Density-matrix bounds for H₂SiSH⁺ as it twists about Si–S, (6e, 6o)

The model geometry is planar Cs, with these bond lengths in Å: Si–S 2.04; Si–H1 1.47; Si–H2 1.47; S–H3 1.36. Angles: H1–Si–S 115°, H2–Si–S 121°, H3–S–Si 96°. Dihedral: H1–Si–S–H3 180°. From there the two halves turn rigidly about Si–S, until the dihedral H1–Si–S–H3 is θ = 180°, 160°, 140°, 125°, 110°, 100° and 90°. At each point H is the Coulomb Hamiltonian of 6 electrons in the 6 natural orbitals of a singlet CASSCF/cc-pVDZ solution, with 13 inner orbitals kept full. This finite model is defined by its integrals in double precision, and its lower bounds say nothing about the continuum.

Orbitals at 180° (main atomic weights):
1: σ(Si–H1); H1 1s 47%, Si 3p 28%
2: π(Si–S); S 3p 82%, Si 3p 16%
3: σ(Si–S); S 3p 65%, Si 3p 16%
4: π*(Si–S); Si 3p 51%, S 3p 14%, non-valence 35%
5: σ*(Si–S, Si–H1); Si 3s 29%, S 3p 26%, H1 1s 11%, non-valence 19%
6: σ*(Si–H1); Si 3p 38%, H1 1s 36%, non-valence 13%

E(θ) is H's lowest singlet eigenvalue, in millihartree (mEh) from −687.937 hartree. The correlation energy will mean its depth below the restricted Hartree–Fock solution of H that is reached from Φ, the closed-shell determinant of these orbitals with most weight in that state. How do the lower bounds hold up along this path, and do MP2 or coupled cluster fall below them?

Energy bounds are rounded outwards (lower ones down, upper ones up), and MP2, CCSD and CCSD(T) energies towards E. The bounds' gaps, and the percentages that follow, come from the printed numbers.

⟨H⟩ is linear in the one- and two-electron density matrices (the moments), so its minimum under conditions that every state obeys is a lower bound, here certified in interval arithmetic. The minimizing moments are called the optimum. With annihilators a, occupations n = a†a and their total N, ⟨B†B⟩ ≥ 0 for any linear combination B of monomials aa (D), a†a† (Q) or a†a (G). For aaa (T1) or a†aa (T2), the three-electron terms cancel in ⟨B†B + BB†⟩ ≥ 0. The moments are spin-invariant, and obey the sum rules ⟨X(N − 6)⟩ = ⟨XS_z⟩ = 0 for X = 1 or a†a.

Full CI gives the trial state Ψ, which is numerically exact, so the gaps below are the lower bounds' own slack.
θ | natural occupations | weight of Φ | correlation energy | E ≤
180° | 1.98 1.97 1.97 0.03 0.03 0.02 | 0.96 | 49.4 | −49.757
160° | 1.98 1.97 1.97 0.03 0.03 0.02 | 0.96 | 49.3 | −47.110
140° | 1.98 1.98 1.97 0.03 0.03 0.02 | 0.96 | 48.8 | −39.752
125° | 1.98 1.98 1.97 0.03 0.02 0.02 | 0.96 | 47.8 | −32.346
110° | 1.98 1.98 1.97 0.03 0.02 0.02 | 0.97 | 46.5 | −25.187
100° | 1.98 1.98 1.97 0.03 0.02 0.02 | 0.97 | 45.6 | −21.812
90° | 1.99 1.98 1.97 0.03 0.02 0.01 | 0.97 | 45.2 | −20.536

Lower bounds, with each gap as a share of the correlation energy:
θ | DQ | DQG | DQG+T1 | DQG+T1+T2
180° | −150.5 (204%) | −52.09 (4.7%) | −50.285 (1.1%) | −49.836 (0.16%)
160° | −146.8 (202%) | −49.46 (4.8%) | −47.629 (1.1%) | −47.185 (0.15%)
140° | −136.3 (198%) | −42.02 (4.6%) | −40.231 (0.98%) | −39.813 (0.13%)
125° | −124.8 (193%) | −34.40 (4.3%) | −32.756 (0.86%) | −32.387 (0.086%)
110° | −112.2 (187%) | −26.891 (3.7%) | −25.511 (0.70%) | −25.208 (0.045%)
100° | −105.6 (184%) | −23.354 (3.4%) | −22.104 (0.64%) | −21.829 (0.037%)
90° | −103.6 (184%) | −22.136 (3.5%) | −20.840 (0.67%) | −20.555 (0.042%)
mean seconds | 0.09 | 0.2 | 0.3 | 1.9

Next is the DQG optimum, uncertified. An eigenvalue is the least value of a condition's mean square over B with coefficients of norm 1 (– if above −10⁻⁵).
θ | DQG gap | largest difference from Ψ's occupations | T1 eigenvalue | T2 eigenvalue | gap closed by T1
180° | 2.333 | 0.0044 | −0.0047 | −0.0069 | 77%
160° | 2.35 | 0.0036 | −0.0047 | −0.0070 | 78%
140° | 2.268 | 0.0033 | −0.0046 | −0.0072 | 79%
125° | 2.054 | 0.0035 | −0.0042 | −0.0068 | 80%
110° | 1.704 | 0.0032 | −0.0037 | −0.0060 | 81%
100° | 1.542 | 0.0027 | −0.0033 | −0.0054 | 81%
90° | 1.600 | 0.0023 | −0.0032 | −0.0051 | 81%

At 180°, Ψ has the leading weights |222000⟩ 0.961, |211110⟩ 0.0091, |202200⟩ 0.0073 (digits are occupations of that point's natural orbitals, in order). The DQG optimum violates T2, for example on orbitals 2 [π(Si–S)], 3 [σ(Si–S)], 4 [π*(Si–S)] and 5 [σ*(Si–S, Si–H1)]. Take B₁ = a†₄↓a₄↑a₃↑ and B₂ = a†₅↓a₄↑a₂↑ (braces are anticommutators).
rounded mean of | Ψ | DQG
{B₁†, B₁} = n₃↑n₄↑(1−n₄↓) + (1−n₃↑)(1−n₄↑)n₄↓ = n₄↓ + n₃↑n₄↑ − n₃↑n₄↓ − n₄↑n₄↓ | 0.0061 | 0.0045
{B₂†, B₂} = n₂↑n₄↑(1−n₅↓) + (1−n₂↑)(1−n₄↑)n₅↓ | 0.0035 | 0.0007
{B₁†, B₂} = −[n₄↑ + (1−n₄↑)]a†₃↑a†₅↓a₄↓a₂↑ = −a†₃↑a†₅↓a₄↓a₂↑ | −0.0038 | −0.0057
In the last column the cross term's size exceeds the Cauchy–Schwarz limit √(0.0045×0.0007) = 0.0018. For B = B₁ + B₂, ⟨B†B + BB†⟩ = 0.0045 + 0.0007 − 2×0.0057 = −0.0062, against 0.0020 in Ψ. Alone, this 2×2 block gives E ≥ −51.81, closing 12% of the gap.

That optimum also violates T1, for example on orbitals 2 [π(Si–S)], 3 [σ(Si–S)], 4 [π*(Si–S)] and 5 [σ*(Si–S, Si–H1)]. Take B₁ = a₅↑a₃↓a₂↑ and B₂ = a₄↑a₂↓a₂↑.
rounded mean of | Ψ | DQG
{B₁†, B₁} = n₂↑n₃↓n₅↑ + (1−n₂↑)(1−n₃↓)(1−n₅↑) = 1 − n₂↑ − n₃↓ − n₅↑ + n₂↑n₃↓ + n₂↑n₅↑ + n₃↓n₅↑ | 0.0087 | 0.0079
{B₂†, B₂} = n₂↑n₂↓n₄↑ + (1−n₂↑)(1−n₂↓)(1−n₄↑) | 0.0036 | 0.0007
{B₁†, B₂} = [n₂↑ + (1−n₂↑)]a†₃↓a†₅↑a₄↑a₂↓ = a†₃↓a†₅↑a₄↑a₂↓ | 0.0038 | 0.0057
In the last column the cross term's size exceeds the Cauchy–Schwarz limit √(0.0079×0.0007) = 0.0024. For B = B₁ − 2B₂, ⟨B†B + BB†⟩ = 0.0079 + 4×0.0007 − 4×0.0057 = −0.0121, against 0.0079 in Ψ. Alone, this 2×2 block gives E ≥ −51.93, closing 6.9% of the gap.

At 160°, where the DQG gap is largest in mEh, Ψ has the leading weights |222000⟩ 0.961, |220200⟩ 0.0065, |211110⟩ 0.0061. The DQG optimum violates T2, for example on orbitals 2 [π(Si–S)], 3 [σ(Si–S)], 4 [π*(Si–S)] and 5 [σ*(Si–S, Si–H1)]. Take B₁ = a†₅↓a₄↑a₂↑, B₂ = a†₅↓a₄↑a₃↑ and B₃ = a†₄↓a₄↑a₂↑.
rounded mean of | Ψ | DQG
{B₁†, B₁} = n₂↑n₄↑(1−n₅↓) + (1−n₂↑)(1−n₄↑)n₅↓ = n₅↓ + n₂↑n₄↑ − n₂↑n₅↓ − n₄↑n₅↓ | 0.0108 | 0.0097
{B₂†, B₂} = n₃↑n₄↑(1−n₅↓) + (1−n₃↑)(1−n₄↑)n₅↓ | 0.0065 | 0.0042
{B₃†, B₃} = n₂↑n₄↑(1−n₄↓) + (1−n₂↑)(1−n₄↑)n₄↓ | 0.0031 | 0.0018
{B₁†, B₂} = [n₄↑(1−n₅↓) − (1−n₄↑)n₅↓]a†₂↑a₃↑ = (n₄↑ − n₅↓)a†₂↑a₃↑ | 0.0053 | 0.0058
{B₁†, B₃} = −[n₂↑n₄↑ − (1−n₂↑)(1−n₄↑)]a†₄↓a₅↓ = (1 − n₂↑ − n₄↑)a†₄↓a₅↓ | −0.0018 | −0.0032
{B₂†, B₃} = −[n₄↑ + (1−n₄↑)]a†₃↑a†₄↓a₅↓a₂↑ = −a†₃↑a†₄↓a₅↓a₂↑ | 0.0015 | 0.0024
For B = B₁ − B₂ + B₃, the last column gives ⟨B†B + BB†⟩ = 0.0097 + 0.0042 + 0.0018 − 2×0.0058 − 2×0.0032 − 2×0.0024 = −0.0071, against 0.0032 in Ψ. Alone, this 3×3 block gives E ≥ −49.26, closing 8.5% of the gap.

That optimum also violates T1, for example on orbitals 2 [π(Si–S)], 3 [σ(Si–S)], 4 [π*(Si–S)] and 5 [σ*(Si–S, Si–H1)]. Take B₁ = a₄↑a₂↓a₂↑, B₂ = a₅↑a₂↓a₂↑ and B₃ = a₄↑a₃↓a₂↑.
rounded mean of | Ψ | DQG
{B₁†, B₁} = n₂↑n₂↓n₄↑ + (1−n₂↑)(1−n₂↓)(1−n₄↑) = 1 − n₂↑ − n₂↓ − n₄↑ + n₂↑n₂↓ + n₂↑n₄↑ + n₂↓n₄↑ | 0.0112 | 0.0105
{B₂†, B₂} = n₂↑n₂↓n₅↑ + (1−n₂↑)(1−n₂↓)(1−n₅↑) | 0.0098 | 0.0077
{B₃†, B₃} = n₂↑n₃↓n₄↑ + (1−n₂↑)(1−n₃↓)(1−n₄↑) | 0.0031 | 0.0021
{B₁†, B₂} = [n₂↑n₂↓ − (1−n₂↑)(1−n₂↓)]a†₄↑a₅↑ = −(1 − n₂↑ − n₂↓)a†₄↑a₅↑ | 0.0059 | 0.0078
{B₁†, B₃} = [n₂↑n₄↑ − (1−n₂↑)(1−n₄↑)]a†₂↓a₃↓ = −(1 − n₂↑ − n₄↑)a†₂↓a₃↓ | 0.0017 | 0.0027
{B₂†, B₃} = [n₂↑ + (1−n₂↑)]a†₂↓a†₅↑a₄↑a₃↓ = a†₂↓a†₅↑a₄↑a₃↓ | −0.0015 | −0.0024
For B = B₁ − B₂ − B₃, the last column gives ⟨B†B + BB†⟩ = 0.0105 + 0.0077 + 0.0021 − 2×0.0078 − 2×0.0027 − 2×0.0024 = −0.0055, against 0.0059 in Ψ. Alone, this 3×3 block gives E ≥ −49.35, closing 4.7% of the gap.

At 90°, Ψ has the leading weights |222000⟩ 0.968, |220200⟩ 0.0038, |121110⟩ 0.0029. The DQG optimum violates T2, for example on orbitals 1 [π(Si–S)], 2 [σ(Si–H1)], 5 [partly outer] and 6 [outer]. Take B₁ = a†₅↓a₅↑a₂↑, B₂ = a†₅↓a₆↑a₂↑, B₃ = a†₅↓a₅↑a₁↑ and B₄ = a†₅↓a₆↑a₁↑.
rounded mean of | Ψ | DQG
{B₁†, B₁} = n₂↑n₅↑(1−n₅↓) + (1−n₂↑)(1−n₅↑)n₅↓ = n₅↓ + n₂↑n₅↑ − n₂↑n₅↓ − n₅↑n₅↓ | 0.0059 | 0.0056
{B₂†, B₂} = n₂↑(1−n₅↓)n₆↑ + (1−n₂↑)n₅↓(1−n₆↑) | 0.0057 | 0.0045
{B₃†, B₃} = n₁↑n₅↑(1−n₅↓) + (1−n₁↑)(1−n₅↑)n₅↓ | 0.0046 | 0.0039
{B₄†, B₄} = n₁↑(1−n₅↓)n₆↑ + (1−n₁↑)n₅↓(1−n₆↑) | 0.0048 | 0.0033
{B₁†, B₂} = [n₂↑(1−n₅↓) − (1−n₂↑)n₅↓]a†₅↑a₆↑ = (n₂↑ − n₅↓)a†₅↑a₆↑ | 0.0006 | −0.0001
{B₁†, B₃} = [n₅↑(1−n₅↓) − (1−n₅↑)n₅↓]a†₂↑a₁↑ = (n₅↑ − n₅↓)a†₂↑a₁↑ | −0.0010 | −0.0013
{B₁†, B₄} = [(1−n₅↓) + n₅↓]a†₂↑a†₅↑a₆↑a₁↑ = a†₂↑a†₅↑a₆↑a₁↑ | −0.0016 | −0.0020
{B₂†, B₃} = [(1−n₅↓) + n₅↓]a†₂↑a†₆↑a₅↑a₁↑ = a†₂↑a†₆↑a₅↑a₁↑ | −0.0020 | −0.0023
{B₂†, B₄} = [(1−n₅↓)n₆↑ − n₅↓(1−n₆↑)]a†₂↑a₁↑ = −(n₅↓ − n₆↑)a†₂↑a₁↑ | −0.0003 | −0.0006
{B₃†, B₄} = [n₁↑(1−n₅↓) − (1−n₁↑)n₅↓]a†₅↑a₆↑ = (n₁↑ − n₅↓)a†₅↑a₆↑ | −0.0026 | −0.0028
For B = B₁ + B₂ + 2B₃ + 2B₄, the last column gives ⟨B†B + BB†⟩ = 0.0056 + 0.0045 + 4×0.0039 + 4×0.0033 − 2×0.0001 − 4×0.0013 − 4×0.0020 − 4×0.0023 − 4×0.0006 − 8×0.0028 = −0.0085, against 0.0100 in Ψ. Alone, this 4×4 block, the better of two tried, gives E ≥ −22.107, closing 1.8% of the gap.

MP2, CCSD (iterated from the CISD amplitudes) and CCSD(T) are floating-point values for the same H, on the restricted Hartree–Fock solution that Φ relaxes to.
θ | HOMO–LUMO gap (hartree) | MP2 | CCSD | CCSD(T)
180° | 0.65 | −37.2 | −49.573 | −49.647
160° | 0.65 | −34.5 | −46.928 | −47.002
140° | 0.68 | −27.2 | −39.585 | −39.652
125° | 0.71 | −19.9 | −32.203 | −32.258
110° | 0.74 | −13.1 | −25.072 | −25.114
100° | 0.74 | −10.0 | −21.710 | −21.747
90° | 0.74 | −8.8 | −20.435 | −20.474
All the values shown lie above the upper bounds, and so above E.

One point's lower bound and another's upper bound enclose E(90°) − E(180°), which the trial energies put at 29.221.
conditions | at least | at most | width over that
DQG | −22.136 − (−49.757) = 27.621 | −20.536 − (−52.09) = 31.554 | 13%
DQG+T1 | −20.840 − (−49.757) = 28.917 | −20.536 − (−50.285) = 29.749 | 2.8%
DQG+T1+T2 | −20.555 − (−49.757) = 29.202 | −20.536 − (−49.836) = 29.3 | 0.34%
DQG proves that 180° is the lowest of these points in this orbital space, whereas DQ cannot rule out 160°, 140°, 125°, 110°, 100° or 90°.